Zero-range trimers of two neutrons in a spin singlet and a ¹⁸C core

Two neutrons in a spin singlet and a ¹⁸C core are at rest in the continuum, with orbital angular momentum L = 0. Units are MeV and fm, with ħ²/2m = 20.74 and 1.16. The n–¹⁸C and n–n pairs have zero-range s-wave forces, which act only while the third particle's wave number q is below Λ = 10. The scattering length is a₁ = −3, −10, −40, ∞, 50, 15 or 6 for the first, with a₂ = −18.7. Enclose the trimers' energies E = −B.

Bounds and ranges are rounded outwards (lower ends down, upper ends up), with λ and each entry of Schur's maximum rounded up. Percentage excesses come from the printed bounds.

Counting levels. Below the dimer threshold, the number of levels under −B equals the number of eigenvalues above 1 of the Skorniakov–Ter-Martirosian kernel K(q, q′) on 0 < q < Λ (Birman–Schwinger). With k = ħ²/2m, a pair ij and its spectator l have kinetic energy κp² + νq², where κ = kᵢ + kⱼ and ν = kₗ + kᵢkⱼ/κ, and d(q) is the pair's inverse scattering amplitude. Passing a particle k from a pair κ to a pair κ′ contributes w/(π sin φ) times the Legendre function Q₀(z) = artanh(1/z), where sin φ = k/√(κκ′) and w counts the exchanges:
n–¹⁸C has κ = 21.9 and ν ≈ 21.84, so d₁(q) = √(0.9972q² + 0.04566B) − 1/a₁;
n–n has κ = 41.48 and ν = 11.53, so d₂(q) = √(0.2780q² + 0.02411B) − 1/a₂;
w = 1 and sin φ ≈ 0.05297 give K₁₁ ≈ 6.009 Q₀[(21.9q² + 21.9q′² + B)/(2.32qq′)]/√(d₁(q) d₁(q′));
w = √2 and sin φ ≈ 0.6881 give K₁₂ ≈ 0.6542 Q₀[(41.48q² + 21.9q′² + B)/(41.48qq′)]/√(d₁(q) d₂(q′)).
K is symmetric, and its other blocks vanish. These decimals are rounded, and everything is calculated from the unrounded κ, ν and sin φ.

Scale invariance. At B = 1/a = 0 and without the cut-off, each block multiplies q^(is − 1/2) by 2w sinh(φs)/[s sin 2φ cosh(πs/2)], with q measured in units of √κ. At s = 0 these form the matrix [1.0019, 2.1495; 2.1495, 0], whose top eigenvalue is at most λ = 2.709. It falls to 1 at s₀ ∈ [1.11496, 1.11497], so when every a is infinite there is an Efimov tower, with energy ratios tending to exp(2π/s₀) ≈ 280. Since Q₀ is positive and falls as B grows, Schur's test rules out levels below −B if d(q) ≥ λq√(ν/κ) for all q < Λ. Take a₁ = −40. The worst q is Λ, so B ≤ max of κ(λΛ√(ν/κ) + 1/a)² − νΛ², that is of 13814 and 7246.

Sharper tests. A trace of K² or K⁴ below 1 also excludes levels. For two-sided bounds, K is interpolated at n Gauss points on each of about 6 panels (more at shallower depths). Analyticity bounds the error in the Hilbert–Schmidt norm by a δ ∝ 3⁻ⁿ, and no eigenvalue moves by more. For the lowest level:
test | B ≥ | B ≤ | its excess over the best lower bound | time
Schur's test | – | 13814 | 11905% | <0.01 s
tr K² < 1 | – | 206 | 79% | 0.06 s
tr K⁴ < 1 | – | 132 | 15% | 0.06 s
n = 7, δ ≈ 0.064 | 62 | 156 | 36% | 0.1 s
n = 10, δ ≈ 0.0024 | 113 | 117 | 1.7% | 0.09 s
n = 14, δ ≈ 2.9×10⁻⁵ | 115.04 | 115.09 | 0.021% | 0.1 s
n = 19, δ ≈ 1.2×10⁻⁷ | 115.0654 | 115.0658 | 0.00035% | 0.1 s
At that level K's largest eigenvalues in size are about 1.000, −0.627, 0.183, −0.123 and 0.036; all but the 1 are slack in the traces. The leading eigenvector is 62% n–¹⁸C and 38% n–n. As the depth below threshold shrinks, the three highest eigenvalues rise (uncertified; the trace runs over all, unrounded):
depth | first | second | third | tr K²
10000 | 0.0442 | 0.00021 | 1.5×10⁻⁶ | 0.002731
1000 | 0.3906 | 0.0233 | 0.00180 | 0.2120
100 | 1.038 | 0.1994 | 0.0410 | 1.560
10 | 1.537 | 0.5134 | 0.1659 | 3.718
1 | 1.829 | 0.8247 | 0.3453 | 5.826
0.01 | 2.015 | 1.154 | 0.6292 | 8.251
0.0001 | 2.026 | 1.188 | 0.6795 | 8.594

The spectrum, with n = 19 (14 for the last column) and up to five levels. Depths are measured from the threshold.
a₁ | threshold B | depths of the levels | any other is shallower than
−3 | 0 | [98.30, 98.31] | 2×10⁻⁶
−10 | 0 | [110.8, 110.9]; [0.01676, 0.01677] | 2×10⁻⁶
−40 | 0 | [115.0, 115.1]; [0.1835, 0.1836] | 2×10⁻⁶
∞ | 0 | [116.4, 116.5]; [0.2642, 0.2643] | 2×10⁻⁶
50 | 0.008760 | [117.6, 117.7]; [0.3292, 0.3293]; [2.097×10⁻⁵, 2.099×10⁻⁵] | 2×10⁻⁶
15 | 0.09733 | [120.2, 120.3]; [0.4464, 0.4465] | 1×10⁻⁵
6 | 0.6083 | [125.6, 125.7]; [0.5524, 0.5525] | 6×10⁻⁵
At a₁ = −3, −10 and −40 the trimer is Borromean, as no pair binds.